Temple and Schur bounds for Fe₄ as a sulfide-bridged chain

Sites 1, 2, 3 are Fe³⁺ (s = 5/2); site 4 is Fe²⁺ (s = 2). H = Σ J Sᵢ·Sⱼ over 3 bonds (model values, cm⁻¹):
J = 280 on 1–2
J = 250 on 2–3
J = 150 on 3–4
Bound E(S), the lowest energy of total spin S, and find the ground state's spin.

Bounds are rounded outwards (lower ones down, upper ones up), and the squared elements w and the terms of Schur's sum are rounded up. Errors and differences come from the printed numbers.

With S(…) summing spins, H is H₀ = 250 S(1,3)·S₂ plus V = 30 S₁·S₂ + 150 S₃·S₄. If S(1,3) and S(1,2,3) have spins a and b, H₀ has Kambe's levels ε = −125 a(a+1) + 125 b(b+1) − 1093.75. Piece by piece,
  30 S₁·S₂ ≥ −30×(5/2)×(5/2 + 1) = −262.5
  150 S₃·S₄ ≥ −150×2×(5/2 + 1) = −1050
So V ≥ −262.5 − 1050 = −1312.5.

By Weyl, a sector's nth level is at least its nth ε − 1312.5; ρ is this bound for n = 2. Its first Kambe state has ⟨H⟩ = η ≥ E, where each bond of V adds J × projection factors × the dot product of the groups it joins. V's squared elements w to other states follow from 6j symbols, and only nonzero ones are listed. Temple gives E ≥ η − Σw/(ρ − η) if η < ρ. The Schur complement gives E ≥ L if L < ρ and Σ w/(ε − 1312.5 − L) ≤ η − L.

S = 1/2, 10 multiplets: (a, b) = (5, 5/2) at ε = −3750, (4, 3/2) at −3125, (4, 5/2) at −2500, (3, 3/2) at −2125, …
  η = −3750 + 30×(1/2)×(−15) + 150×(6/7)×(−7) = −4875, and ρ = −4437.5.
  To (4, 3/2) at −3125: w = 150²×11/18 = 13750
  To (4, 5/2) at −2500: w = (5×30 + 4×150)²×11/144 < 42969
  Temple: E ≥ −4875 − 56719/437.5 ≥ −5004.7.
  Schur: L = −4940.5 works, as 13750/503 + 42969/1128 ≤ 27.34 + 38.1 = 65.44 ≤ 65.5.

S = 3/2, 17 multiplets: (a, b) = (5, 5/2) at ε = −3750, (4, 3/2) at −3125, (5, 7/2) at −2875, (3, 1/2) at −2500, …
  η = −3750 + 30×(1/2)×(−15) + 150×(6/7)×(−11/2) = −32775/7, between −4682.15 and −4682.14, and ρ = −4437.5.
  To (4, 3/2) at −3125: w = 150²×77/36 = 48125
  To (5, 7/2) at −2875: w = 150²×45/49 < 20664
  To (4, 5/2) at −2500: w = (35×30 + 22×150)²×11/7056 < 29500
  To (4, 7/2) at −1625: w = 150²×5/441 < 255.2
  Temple: E ≥ −4682.15 − 98544.2/244.64 ≥ −5085.0, worse than Weyl's −5062.5.
  Schur: L = −4856.4 works, as 48125/418.9 + 20664/668.9 + 29500/1043.9 + 255.2/1918.9 ≤ 114.89 + 30.9 + 28.26 + 0.14 = 174.19 ≤ 174.25.

S = 5/2, 21 multiplets: (a, b) = (5, 5/2) at ε = −3750, (4, 3/2) at −3125, (5, 7/2) at −2875, (3, 1/2) at −2500, …
  η = −3750 + 30×(1/2)×(−15) + 150×(6/7)×(−3) = −30525/7, between −4360.72 and −4360.71, and ρ = −4437.5.
  To (4, 3/2) at −3125: w = 150²×11/3 = 82500
  To (5, 7/2) at −2875: w = 150²×405/196 < 46493
  To (4, 5/2) at −2500: w = (35×30 + 12×150)²×11/7056 < 12663
  To (4, 7/2) at −1625: w = 150²×5/196 < 574
  Temple fails, as η ≥ ρ.
  Schur: L = −4736 works, as 82500/298.5 + 46493/548.5 + 12663/923.5 + 574/1798.5 ≤ 276.39 + 84.77 + 13.72 + 0.32 = 375.2 ≤ 375.28.

S = 7/2, 22 multiplets: (a, b) = (5, 5/2) at ε = −3750, (4, 3/2) at −3125, (5, 7/2) at −2875, (4, 5/2) at −2500, …
  η = −3750 + 30×(1/2)×(−15) + 150×(6/7)×(1/2) = −27375/7, between −3910.72 and −3910.71, and ρ = −4437.5.
  To (4, 3/2) at −3125: w = 150²×11/3 = 82500
  To (5, 7/2) at −2875: w = 150²×1125/392 < 64573
  To (4, 5/2) at −2500: w = (35×30 − 2×150)²×11/7056 < 877
  To (4, 7/2) at −1625: w = 150²×125/3528 < 797.2
  Temple fails, as η ≥ ρ.
  Schur: L = −4595 works, as 82500/157.5 + 64573/407.5 + 877/782.5 + 797.2/1657.5 ≤ 523.81 + 158.47 + 1.13 + 0.49 = 683.9 ≤ 684.28.

Diagonalization certifies −4914.554 ≤ E(1/2) ≤ −4914.553. Errors from that upper end, relative to η − E ≈ −4875 + 4914.553 = 39.553, with Schur and Ritz keeping the lowest Kambe states exactly:
  Weyl: ≥ −5062.5 (374%)
  Temple: ≥ −5004.7 (228%)
  1 state: ≥ −4940.5 (66%), ≤ −4875 (100%)
  2 states: ≥ −4924.9 (26%), ≤ −4890.2 (62%)
  3 states: ≥ −4915.7 (2.9%), ≤ −4912.6 (4.9%)
  5 states: ≥ −4914.591 (0.096%), ≤ −4914.481 (0.18%)
  9 states: ≥ −4914.554 (<0.01%), ≤ −4914.553 (<0.01%)
Second-order perturbation theory, −4875 − 13750/625 − 42969/1250 ≈ −4931.4, is too low by 43% of η − E.

For other spins Weyl gives E(9/2) ≥ −5062.5 from (5, 5/2), E(11/2) ≥ −4187.5 from (5, 7/2), E(13/2) ≥ −3062.5 from (5, 9/2), and no less for the rest. Schur improves that to E(9/2) ≥ −4250.4. So S = 1/2 is lowest, by between −4856.4 + 4914.553 = 58.153 and −4682.14 + 4914.554 = 232.414 cm⁻¹.